Two qubits with Heisenberg exchange, and two modes with transverse coupling

With Pauli matrices X, Y, Z and untruncated oscillators a and b, in units of a's quantum,
H = Z₁ + Z₂ + 0.25(X₁X₂ + Y₁Y₂ + Z₁Z₂) + a†a + 2b†b + 0.6(X₁ − X₂)(a + a†) + 0.3X₁(b + b†).
Bound the ground energy E from below, by sums of squares and by constraints on the ground state's moments.

Bounds are rounded outwards (lower ones down, upper ones up). Gaps and percentages come from the printed numbers, unless stated otherwise.

H is real and commutes with Z₁Z₂(−1)^(a†a + b†b). A Ritz state with up to 12 quanta gives E ≤ −2.367902, which is S ≈ 0.618 below the uncoupled level at −1.750. Dropping the squares A†A with A = 0.6(X₁ − X₂) + a and 2A†A with A = 0.15X₁ + b leaves −0.765 + Z₁ + Z₂ + 0.97X₁X₂ + 0.25(Y₁Y₂ + Z₁Z₂), so E ≥ −2.6407, a gap of 0.44 S.

Any other squares A†A may be dropped too, if what remains acts on the qubits alone. Letting A combine a, a†, b, b† and qubit operators of the same symmetry gives −2.4120, closing 84% of that gap. Further terms in A, the best pair first, with the runners-up in brackets:
X₁X₂a and X₁X₂a†: −2.3799, 96% closed (in their place, the pair with Z₁a would reach about −2.3911 and that with Z₂a −2.3917).
Y₁Y₂a and Y₁Y₂a†: −2.3740, 98% closed (in their place, the pair with iY₁X₂a would reach about −2.3741 and that with Z₁Z₂a −2.3745).
iY₁X₂a and iY₁X₂a†: −2.3712, 99% closed (in their place, the pair with iX₁Y₂a would reach about −2.3719 and that with Z₁a −2.3723).
Z₁a and Z₁a†: −2.3691, 99.6% closed (in their place, the pair with X₁X₂b would reach about −2.3699 and that with Z₁Z₂a −2.3701).

Pruned and rounded, such a certificate is H = R + Σ Qᵢⱼvᵢ†vⱼ, with Q positive semidefinite and given by its lower triangle:
v = (X₁, iY₁, X₂, iY₂, X₁Z₂, iZ₁Y₂, a, a†, b, X₁X₂a),
Q = [0.846; −0.34, 0.148; −0.263, 0.082, 0.384; 0.523, −0.227, −0.126, 0.35; 0.373, −0.179, 0.083, 0.276, 0.319; 0.24, −0.104, −0.058, 0.16, 0.126, 0.074; 0.364, −0.107, −0.59, 0.165, −0.157, 0.076, 0.913; 0.236, −0.107, −0.01, 0.165, 0.157, 0.076, 0, 0.086; 0.3, 0, 0, 0, 0, 0, 0, 0, 2; 0, 0, 0, 0, 0, 0, 0, 0, 0, 0.001].
Expanding reproduces H's terms with oscillators, here up to adjoints:
X₁a: 0.364 + 0.236 = 0.6
X₂a: −0.59 − 0.01 = −0.6
X₁b: 0.3
a†a: 0.913 + 0.086 + 0.001 = 1
b†b: 2
iY₁a: 0.107 − 0.107 = 0
iY₂a: −0.165 + 0.165 = 0
X₁Z₂a: −0.157 + 0.157 = 0
iZ₁Y₂a: −0.076 + 0.076 = 0
What remains is R = −2.207 + 0.002Z₂ + 0.224(X₁X₂ + Y₁Y₂ − Z₁Z₂), whose lowest eigenvalue gives E ≥ −2.433. This short version closes 76% of the first gap.

Allowing every A that is linear in the oscillators is the same as minimizing ⟨H⟩ over moments of degree 2 with all ⟨A†A⟩ ≥ 0, and gives −2.36866. An eigenstate also has ⟨[H, O]⟩ = 0, which that optimum violates. Of the most violated cases, these four gain most, with shares from unrounded bounds:
[H, X₁a] = −0.6 + 0.6X₁X₂ − X₁a + 2iY₁a + 0.5i(Y₁Z₂a − Z₁Y₂a) has the mean 0.0061. Imposed alone, it closes 3.0% of what is left.
[H, X₂a] = 0.6 − 0.6X₁X₂ − X₂a + 2iY₂a − 0.5i(Y₁Z₂a − Z₁Y₂a) has the mean −0.0059. Imposed alone, it closes 2.7% of what is left.
[H, X₁X₂a²] = 1.2(X₁a − X₂a) − 2X₁X₂a² + 2i(X₁Y₂a² + Y₁X₂a²) has the mean −0.027. Imposed alone, it closes 1.8% of what is left.
[H, iY₁Z₂a] = −0.6(Y₁Y₂ + Z₁Z₂) + 0.5(X₁a − X₂a) + 2X₁Z₂a − iY₁Z₂a − 1.2(Y₁Y₂a² + Y₁Y₂a†a + Z₁Z₂a² + Z₁Z₂a†a) − 0.6(Z₁Z₂ab + Z₁Z₂b†a) has the mean 0.0062. Imposed alone, it closes under 1% of what is left.
A ground state has ⟨O†[H, O]⟩ ≥ 0 as well, since O cannot lower its energy. The cases that limit the fourth moments are
O = a²: ⟨1.2(X₁a†²a − X₂a†²a) + 2a†²a²⟩ ≤ 0.
O = ab: ⟨0.3X₁a†b†a + 0.6(X₁a†b†b − X₂a†b†b) + 3a†b†ab⟩ ≤ 0.
O = b²: ⟨0.6X₁b†²b + 4b†²b²⟩ ≤ 0.

In the table O runs over the products whose commutator fits the degree, and ⟨Oᵢ†[H, Oⱼ]⟩ is a positive matrix.
constraints | moments | lower bound | gap/S | time
degree 2: squares | 65 | −2.36866 | 0.0012 | 10 ms
and [H, O] | 65 | −2.36844 | 8.7e-4 | 10 ms
and O†[H, O] | 65 | −2.36844 | 8.7e-4 | 40 ms
degree 4: squares alone | 291 | −2.36866 | 0.0012 | 0.2 s
and O†[H, O] for O = a², ab, b² | 291 | −2.36823 | 5.3e-4 | 0.1 s
and [H, O] | 291 | −2.367974 | 1.2e-4 | 0.2 s
and O†[H, O] | 291 | −2.367924* | 3.6e-5 | 0.9 s
*Proved, but the solver was too inaccurate to tell whether these constraints give more.
Squares of degree 4 alone gain nothing, as their quartic terms cannot cancel. The solver's residuals are bounded with the ground state's ‖aᵏψ‖ ≤ 1.2ᵏ and ‖bᵏψ‖ ≤ 0.15ᵏ, which follow from taking those powers for O. Maximizing ⟨H⟩ under the last row's constraints gives E ≤ −2.367881 with no trial state.

With ⟨H⟩ held below the Ritz bound, the sixth row encloses these moments of the equal mixture of ground states:
moment | first row's optimum (uncertified) | proved
⟨Z₁⟩ | −0.618 | [−0.621, −0.618]
⟨Z₂⟩ | −0.632 | [−0.635, −0.632]
⟨X₁X₂⟩ | −0.557 | [−0.559, −0.555]
⟨Y₁Y₂⟩ | −0.057 | [−0.056, −0.054]
⟨Z₁Z₂⟩ | 0.382 | [0.382, 0.387]
⟨X₁a⟩ | −0.752 | [−0.752, −0.749]
⟨X₂a⟩ | 0.748 | [0.744, 0.747]
⟨X₁b⟩ | −0.116 | [−0.1156, −0.1154]
⟨a²⟩ | 0.900 | [0.896, 0.900]